Weighted clusters for the spin-1/2 Heisenberg model on a bond-depleted square lattice, J = (1, 0.8, 1)

Spins 1/2 sit on an infinite square lattice with 1/4 of its bonds removed. Its 2D cell has eight sites (A1, A2, B1, B2, C1, C2, D1, D2), and B1(0,−1) is B1 shifted by (0,−1) cells. Each cell's twelve bonds form three symmetry classes:
class 1, J₁ = 1: A1–B1, A1–B2, A2–B1(0,−1), A2–B2 (making chains)
class 2, J₂ = 0.8: B1–C1, B1–C2, B2–C1(0,−1), B2–C2 (making chains)
class 3, J₃ = 1: A1–D1, A1–D2, A2–D1(1,−1), A2–D2(1,0) (making chains)
H = Σ J Sᵢ·Sⱼ counts each bond once, with ħ = 1. Bound the ground-state energy per site, e.

Bounds are rounded outwards (lower ones down, upper ones up). Unless stated otherwise, gaps and percentages come from the printed numbers.

Let c₁, c₂, c₃ be the means of ⟨S·S⟩ over each class. Then e = 0.5 c₁ + 0.4 c₂ + 0.5 c₃. Adding angular momenta shows c₁ + 2c₃ ≥ −5/4 on a three-arm star (A1, B1, D1, D2), c₁ + 2c₂ ≥ −5/4 on a three-arm star (B1, A1, C1, C2) and 2c₁ + 2c₃ ≥ −3/2 on a four-arm star (A1, B1, B2, D1, D2). Multiplying by 0.2, 0.2 and 0.05 and summing gives e ≥ −0.5750.

Any state bounds e from above. These repeat a unit along the given cell vectors, perhaps with commuting or disjoint gates on top, so that interval arithmetic can evaluate them on the infinite lattice.
optimized unit | repeated by | e ≤
eight unentangled spins | (1,0) (0,1) | −0.35 + 10⁻⁶
eight spins with 12 commuting gates exp(−iθSᶻSᶻ), one a bond, in local axes | (1,0) (0,1) | −0.4717
one 16-site cluster | (1,1) (1,−1) | −0.4626
one 16-site cluster joined by two 4-site and one 3-site gate | (1,1) (1,−1) | −0.4879

For Anderson's cluster bound, spread one cell's total couplings, 4 for c₁, 3.2 for c₂ and 4 for c₃, over the matching terms in a cluster, to make an operator W. Averaged over its symmetry copies, ⟨W⟩ = 8e in the ground state, so e ≥ λ/8 for its lowest eigenvalue λ. The weights can be tuned, and other terms added with weights that cancel over equivalent places, since neither changes that average. These are five of 46 clusters tried with tuned weights, each the best trade-off of bound and simplicity in its size range, except V, picked as a weaker contrast:
I, A1 with its four neighbours and one further site: A1, B1, B2, C2, D1, D2
II, a class-1 bond with five of its six neighbours and one further site: A1, B1, B2, C2, C1, D1, D2, B2(0,1)
III, B1 with its four neighbours and six further sites: B1, A1, A2(0,1), C1, C2, B2, B2(0,1), D1, D1(1,0), D2, D2(1,1)
IV, B1 with its four neighbours and eight further sites: B1, A1, A2(0,1), C1, C2, B2, B2(0,1), D1, D1(1,0), D2, D2(1,1), A2(−1,0), A1(1,1)
V, a square with four of its six neighbours and five further sites: A1, B1, C2, B2, A2, A2(0,1), D1(1,0), D2(1,0), A1(1,0), D1, D2, A2(−1,0), A2(−1,1)

The table has certified lower bounds on e, with the number of free weights in brackets. The gap is from a row's best bound to the best trial state's energy, relative to that energy's magnitude, 0.4879.
cluster | sites | bonds by class | equal weights | tuned weights | added pair terms | added four-site terms | gap | seconds
I | 6 | 2+2+2 | −0.5586 | none free | none free | none free | 14% | <0.1
II | 8 | 2+4+2 | −0.5492 | −0.5363 (5) | −0.5311 (10) | −0.5308 (36) | 8.8% | 0.3
III | 11 | 4+4+4 | −0.5364 | −0.5215 (3) | −0.5164 (6) | −0.5163 (26) | 5.8% | 0.5
IV | 13 | 4+4+6 | −0.5744 | −0.5202 (4) | −0.5159 (7) | not run | 5.7% | 1
V | 13 | 4+2+8 | −0.5867 | −0.5495 (4) | −0.5431 (13) | not run | 11% | 1
On IV, tuned weights close 63% of the gap from −0.5744 and added pair terms 5.0%. The 11 sites of III beat the 13 of V by 0.0268.

Number the sites of IV from 1 to 13. Each row's terms share its weight evenly.
for | terms | equal weight | mean in a ground state of that W | tuned weight
c₁ | 1–2, 1–3 | 2 | −0.326 | 3
c₁ | 2–6, 3–7 | 2 | −0.398 | 1
c₂ | 1–4, 1–5 | 1.6 | −0.349 | 2.6
c₂ | 4–7, 5–6 | 1.6 | −0.535 | 0.6
c₃ | 2–8, 3–9 | 4/3 | −0.411 | 1.8
c₃ | 2–10, 3–11 | 4/3 | −0.185 | 2
c₃ | 10–12, 11–13 | 4/3 | −0.702 | 0.2
Equal weights let c₃ be −0.702 on 10–12 but −0.185 on the equivalent 2–10. Tuning gives these two terms the weights 0.10 and 1.0, and both means become −0.425 in a mixture of the tuned W's lowest states. For total Sᶻ = 1/2, 3/2, 5/2, 7/2, 9/2, W's lowest levels are −4.1619, −4.1175, −4.0529, −3.6100, −2.6158, and no other sector goes below the least of them. With these rounded weights, interval Cholesky factorization proves W ≥ −4.1620, so e ≥ −0.5203. The table's −0.5202 comes from a separate certificate, with the weights tuned to seven decimals.

That optimum still tells apart operators that the lattice makes equivalent. Added terms equalize the sets (a) and (b) in turn, each the best of up to four tried, using two of the three further free weights.
set | added terms | mean just before its turn | weight
(a) | S·S on 1–10, 1–11 | 0.184 | −0.71
(a) | S·S on 6–8, 7–9 | 0.232 | 0.71
(b) | S·S on 1–8, 1–9 | 0.180 | −0.46
(b) | S·S on 6–10, 7–11 | 0.209 | 0.46
The seven earlier weights are now 2.65, 1.35, 2.65, 0.55, 1.86, 1.98, 0.16. With this rounding, W ≥ −4.1268, so e ≥ −0.5159, a gain of 0.0044. With unrounded weights, the two steps bring 80% and 20% of the gain.

So −0.5159 ≤ e ≤ −0.4879, which is 0.1379 to 0.1659 below the unentangled state's −0.35. Quantum Monte Carlo on 800 sites at temperature 1/40 gives an uncertified −0.4926 ± 0.0001, 83% of the way from the lower bound to the upper.
uncertified mean | optimum of cluster IV | best trial state | difference × coefficient in e
c₁ | −0.2777 | −0.2913 | −0.0068
c₂ | −0.4098 | −0.3834 | 0.0106
c₃ | −0.4261 | −0.3780 | 0.0241
The last column adds up to 0.0279, which differs from cluster IV's gap of 0.0280 owing to rounding.

Retuning cluster IV, without added terms, at other values of J₂ gives these bounds, beside its uncertified means:
J₂ | e ≥ | c₁ | c₂ | c₃
0.2 | −0.4027 | −0.34 | −0.36 | −0.40
0.4 | −0.4401 | −0.32 | −0.39 | −0.41
0.6 | −0.4795 | −0.30 | −0.40 | −0.42
1 | −0.5620 | −0.27 | −0.42 | −0.43
1.2 | −0.6044 | −0.26 | −0.43 | −0.44
1.6 | −0.6910 | −0.24 | −0.44 | −0.44
Used as a trial state at another J₂, the original ground state has energy e + (0.5 c₂)(J₂ − 0.8), which can't be below that row's bound. Since e ≤ −0.4879, J₂ = 1.6 gives c₂ ≥ (−0.6910 + 0.4879)/0.4 ≥ −0.508 and J₂ = 0.2 gives c₂ ≤ (−0.4027 + 0.4879)/(−0.3) ≤ −0.284.